A moment bootstrap for the t–J model on the square lattice at n = 7/8

Spin-½ electrons move on an infinite two-dimensional lattice, and the operators c are projected so that no site is doubly occupied. The bond vectors, in the lattice basis, are (1,0), (0,1). Each site has four bonds.

  H = Σ_bonds [−t T_ij + J(S_i·S_j − (1/4) n_i n_j)],

with T_ij = Σ_σ (c†_iσ c_jσ + h.c.), n_i = n_i↑ + n_i↓ and S_i the spin at i. Here t = 1 and J = 1. There are n = 7/8 electrons per site, and e is the ground-state energy per site. Which families of operators raise the lower bound on e most?

Bounds on e are rounded outwards (lower ones down, upper ones up), and a tiny safety margin can shift even round values. Gaps and percentages come from the rounded bounds.

For any operators O_a, the matrix ⟨O_a† O_b⟩ is positive semidefinite. The expectation values (moments) of a ground state averaged over the symmetries of H obey this. So the least energy of all symmetric moments that do, and that have the given density, is a lower bound, which a sum of squares certifies. Sites are named by position, so 10 is the site at (1,0). The equation of motion
  [c↑(11), H] = −[c↑(01) + c↑(10) + c↑(12) + c↑(21)] − 0.25 [n(01) + n(10) + n(12) + n(21)] c↑(11) + 0.5([S(01) + S(10) + S(12) + S(21)]·σ c(11))↑ + 0.5 n(11) [c↑(01) + c↑(10) + c↑(12) + c↑(21)] − (S(11)·σ [c(01) + c(10) + c(12) + c(21)])↑
suggests which O to try, with σ the Pauli matrices.

Positive density matrices on single bonds, kept throughout, give e ≥ −2.0001. At that optimum the amplitudes g = ⟨c†_i↑ c_j↑⟩ around a site have Σg² = 4 × 0.063² ≈ 0.016, within Pauli's limit ⟨n↑⟩(1 − ⟨n↑⟩) = 0.438 × 0.562 ≈ 0.246. Operators are taken from windows: those of radius 0 to 4, counted in bonds, around the sites 00 01 hold 2, 8, 18, 32 and 50 sites. Taking as O every c_i and c†_i in the largest window gains nothing at this precision. That optimum has Σg² = 4 × 0.063² ≈ 0.016. The site is empty, spin up or spin down with probabilities 0.125, 0.4375 and 0.4375, and Cauchy–Schwarz limits Σg² to 0.125 × 0.4375 ≈ 0.055.

Upper bounds come from trial states. Uncorrelated sites, filled at random, have energy −49/128. A Fermi sea with one fixed spin direction on each site in a quadrupled cell (a net spin of 0.10 per site, densities that differ by up to 0.27 on equivalent sites) gives e ≤ −0.8340. Separate strips holding 7/8 of the bonds, in matrix-product states of bond dimension 120, give e ≤ −1.1178. A gap is the distance from a lower bound to −1.1178, relative to the energy −49/128 + 1.1178 ≈ 0.7350 gained over the uncorrelated sites.

Each round now tries every remaining family and keeps the best. One-site operators fill the window of radius 3, and the others that of radius 2, which has 25 bonds. Here a pair i, j is a bond; l is two bonds from i; ñ_i = n_i − 2/3. Adjoints and all spin components are included. The 5-site ρ is the density matrix of the sites 00 01 02 10 11. A ground state also has ⟨[H, O]⟩ = 0, which is tried for number-conserving O of low degree whose equation needs no new moments. Each entry is the rise of the rounded lower bound, in percent of the distance 0.8823 from −2.0001 to the upper bound, and 0 stands for anything under 0.05.
family | new moments at first | round 1 | round 2 | round 3 | round 4
{n_i, S_i, c†_i c_j} | 151 | 8.9 | 1.0 | 0 | 0
c_i c_j | 40 | 0 | 0 | 0 | 0
ñ_i c_j | 112 | 0 | 0.1 | 3.0 | kept
S_i c_j | 167 | 69.7 | 4.9 | kept | kept
S_i S_j | 57 | 49.3 | 0.1 | 0 | 0
ñ_i c_l | 240 | 0 | 0 | 0.4 | 0.4
S_i c_l | 380 | 0 | 0.7 | 2.5 | 1.5
5-site ρ | 454 | 70.5 | kept | kept | kept
⟨[H, O]⟩ = 0 | 0 | no equations | 0.3 | 0.6 | 0.2
Once S_i c_j is in, the gain from ñ_i c_j grows from 0.1% to 3.0%. Once S_i c_j is in, the gain from S_i c_l grows from 0.7% to 2.5%. Most of what S_i c_j offered in round 1 is also supplied by 5-site ρ. Most of what S_i S_j offered in round 1 is also supplied by 5-site ρ.

In the ladder each row adds to those above it. The last columns are some uncertified means at one optimum. Sums and limits use their unrounded values.
added | moments | largest matrix | seconds for this solve alone | lower bound | gap | T_ij | S_i·S_j | n_i n_j | Σg² | its Cauchy–Schwarz limit
bonds only | 4 | 2 | <0.1 | −2.0001 | 120% | 0.250 | −0.563 | 0.750 | 0.016 | 0.055
c_i | 32 | 50 | <0.1 | −2.0001 | 120% | 0.250 | −0.563 | 0.750 | 0.016 | 0.055
5-site ρ | 486 | 50 | 0.6 | −1.3777 | 35% | 0.189 | −0.309 | 0.765 | 0.009 | 0.055
S_i c_j | 622 | 100 | 1 | −1.3343 | 29% | 0.190 | −0.286 | 0.764 | 0.009 | 0.055
ñ_i c_j | 779 | 150 | 4 | −1.3075 | 26% | 0.190 | −0.273 | 0.765 | 0.009 | 0.055
S_i c_l | 1477 | 230 | 17 | −1.2939 | 24% | 0.184 | −0.272 | 0.764 | 0.009 | 0.055
all the others at once | 2380 | 310 | 48 | −1.2866 | 23% | 0.185 | −0.268 | 0.763 | 0.009 | 0.055
A spin with four neighbours has Σ_j S_i·S_j ≥ −1.5. In the row 'c_i', a site holds a spin with probability 0.875, which allows −1.313, yet the sum is −2.250. The later rows respect this to 0.01.

From the bound −1.2939 after round 4, leaving out S_i c_j costs 0.0734; c_i costs 0.0563; ñ_i c_j costs 0.0186; S_i c_l costs 0.0136; 5-site ρ costs 0.0061.

The gap 0.1688 of the best bound splits among the terms of H by the difference of their uncertified means:
term | coefficient per site | mean in the bound | in the best trial state | part of the gap
T_ij | −2 | 0.185 | 0.141 | 0.088
S_i·S_j | 2 | −0.268 | −0.227 | 0.082
n_i n_j | −0.5 | 0.763 | 0.764 | −0.001

Result: −1.2866 ≤ e ≤ −1.1178, a gap of 23%. The best mean-field energy found, −0.8340, is too high by 0.2838 to 0.4526.